Energy bounds for the spin-½ XXZ chain with copper-mean bonds

An infinite chain has spins Sₙ of length ½ (ħ = 1). A bond of type A adds 0.75 (SˣₙSˣₙ₊₁ + SʸₙSʸₙ₊₁) + 1.5 SᶻₙSᶻₙ₊₁ to H, and one of type B adds SˣₙSˣₙ₊₁ + SʸₙSʸₙ₊₁ + 2 SᶻₙSᶻₙ₊₁. The letters are those of the infinite word that A → ABB, B → A generates. Bound the ground-state energy per site, e.

Bounds are rounded outwards (lower ones down, upper ones up). Gaps come from the printed bounds.

The word begins ABBAAABBABBABBAAABBAAABB. The letter counts transform by [[1, 1], [2, 0]], with leading eigenvalue 2, so A and B have frequencies 1/2 and 1/2. Counting longer words in the substituted ones gives theirs likewise. Share each term equally among the windows of three spins that hold it. H is the sum of the windows' operators, so e is at least the mean of their lowest levels.

bonds | frequency | operator | lowest level
AA | 1/4 | 0.375 (Sˣ₁Sˣ₂ + Sʸ₁Sʸ₂) + 0.75 Sᶻ₁Sᶻ₂ + 0.375 (Sˣ₂Sˣ₃ + Sʸ₂Sʸ₃) + 0.75 Sᶻ₂Sᶻ₃ | −(3 + 3√3)/16 ≈ −0.5123
AB | 1/4 | 0.375 (Sˣ₁Sˣ₂ + Sʸ₁Sʸ₂) + 0.75 Sᶻ₁Sᶻ₂ + 0.5 (Sˣ₂Sˣ₃ + Sʸ₂Sʸ₃) + Sᶻ₂Sᶻ₃ | −(7 + 3√17)/32 ≈ −0.6053
BA | 1/4 | 0.5 (Sˣ₁Sˣ₂ + Sʸ₁Sʸ₂) + Sᶻ₁Sᶻ₂ + 0.375 (Sˣ₂Sˣ₃ + Sʸ₂Sʸ₃) + 0.75 Sᶻ₂Sᶻ₃ | −(7 + 3√17)/32 ≈ −0.6053
BB | 1/4 | 0.5 (Sˣ₁Sˣ₂ + Sʸ₁Sʸ₂) + Sᶻ₁Sᶻ₂ + 0.5 (Sˣ₂Sˣ₃ + Sʸ₂Sʸ₃) + Sᶻ₂Sᶻ₃ | −(1 + √3)/4 ≈ −0.6830

So e ≥ −0.6015.

On four spins equal shares give −0.6390. Shares may depend on the word, if they still add up along the chain. These optimized and rounded ones do better:

bonds | frequency | operator | lowest level
AAA | 1/8 | 0.2 (Sˣ₁Sˣ₂ + Sʸ₁Sʸ₂) + 0.4 Sᶻ₁Sᶻ₂ + 0.4 (Sˣ₂Sˣ₃ + Sʸ₂Sʸ₃) + 0.7 Sᶻ₂Sᶻ₃ + 0.15 (Sˣ₃Sˣ₄ + Sʸ₃Sʸ₄) + 0.4 Sᶻ₃Sᶻ₄ | −0.5123
AAB | 1/8 | 0.2 (Sˣ₁Sˣ₂ + Sʸ₁Sʸ₂) + 0.4 Sᶻ₁Sᶻ₂ + 0.5 (Sˣ₂Sˣ₃ + Sʸ₂Sʸ₃) + 0.9 Sᶻ₂Sᶻ₃ + 0.3 (Sˣ₃Sˣ₄ + Sʸ₃Sʸ₄) + 0.6 Sᶻ₃Sᶻ₄ | −0.6636
ABB | 1/4 | 0.1 (Sˣ₁Sˣ₂ + Sʸ₁Sʸ₂) + 0.2 Sᶻ₁Sᶻ₂ + 0.4 (Sˣ₂Sˣ₃ + Sʸ₂Sʸ₃) + 0.7 Sᶻ₂Sᶻ₃ + 0.3 (Sˣ₃Sˣ₄ + Sʸ₃Sʸ₄) + 0.7 Sᶻ₃Sᶻ₄ | −0.5474
BAA | 1/8 | 0.3 (Sˣ₁Sˣ₂ + Sʸ₁Sʸ₂) + 0.6 Sᶻ₁Sᶻ₂ + 0.5 (Sˣ₂Sˣ₃ + Sʸ₂Sʸ₃) + 0.9 Sᶻ₂Sᶻ₃ + 0.15 (Sˣ₃Sˣ₄ + Sʸ₃Sʸ₄) + 0.4 Sᶻ₃Sᶻ₄ | −0.6489
BAB | 1/8 | 0.3 (Sˣ₁Sˣ₂ + Sʸ₁Sʸ₂) + 0.6 Sᶻ₁Sᶻ₂ + 0.6 (Sˣ₂Sˣ₃ + Sʸ₂Sʸ₃) + 1.1 Sᶻ₂Sᶻ₃ + 0.3 (Sˣ₃Sˣ₄ + Sʸ₃Sʸ₄) + 0.6 Sᶻ₃Sᶻ₄ | −0.8002
BBA | 1/4 | 0.3 (Sˣ₁Sˣ₂ + Sʸ₁Sʸ₂) + 0.7 Sᶻ₁Sᶻ₂ + 0.4 (Sˣ₂Sˣ₃ + Sʸ₂Sʸ₃) + 0.7 Sᶻ₂Sᶻ₃ + 0.05 (Sˣ₃Sˣ₄ + Sʸ₃Sʸ₄) + 0.2 Sᶻ₃Sᶻ₄ | −0.5322

So e ≥ −0.5981.

From above, cut the chain into blocks in symmetrized ground states, so that cut bonds average to zero. For example, open blocks have ground energies −0.750 for A, −1.000 for B, −1.640 for AAA, −1.869 for AAB, −1.964 for ABB and −2.103 for BAB. Optimized cuts give e ≤ −0.437 for blocks of up to 2 spins, −0.483 for 4, −0.499 for 6, −0.511 for 8, −0.515 for 10, −0.518 for 12 and −0.522 for 14. With up to six, the main blocks are BBABB (37% of the spins), ABBAA (19%) and AABBA (14%). After 10 substitutions A and B become blocks of 1365 and 683 spins that tile the chain with the frequencies of A and B. On them, matrix-product states of bond dimension 16 have energies of at most −739.10 and −369.69, so the mean energy over the mean length gives e ≤ −0.541.

In the optimized lower bounds below, each window may pass to the next any operator on their common spins, which can beat the shares printed above. A gap is the distance to −0.541, as a fraction of |e| ≈ 0.541.

spins | words | equal shares | gap | optimized | gap | time
3 | 4 | −0.6015 | 11% | −0.6015 | 11% | 0.2 s
4 | 6 | −0.6390 | 18% | −0.598 | 11% | 0.5 s
5 | 7 | −0.581 | 7.4% | −0.563 | 4.1% | 0.7 s
6 | 8 | −0.596 | 10% | −0.563 | 4.1% | 1 s
7 | 10 | −0.571 | 5.5% | −0.553 | 2.2% | 18 s

Hence −0.553 ≤ e ≤ −0.541. The lower bound comes from the optimized windows of seven spins in this table, by a separate certificate that is not printed.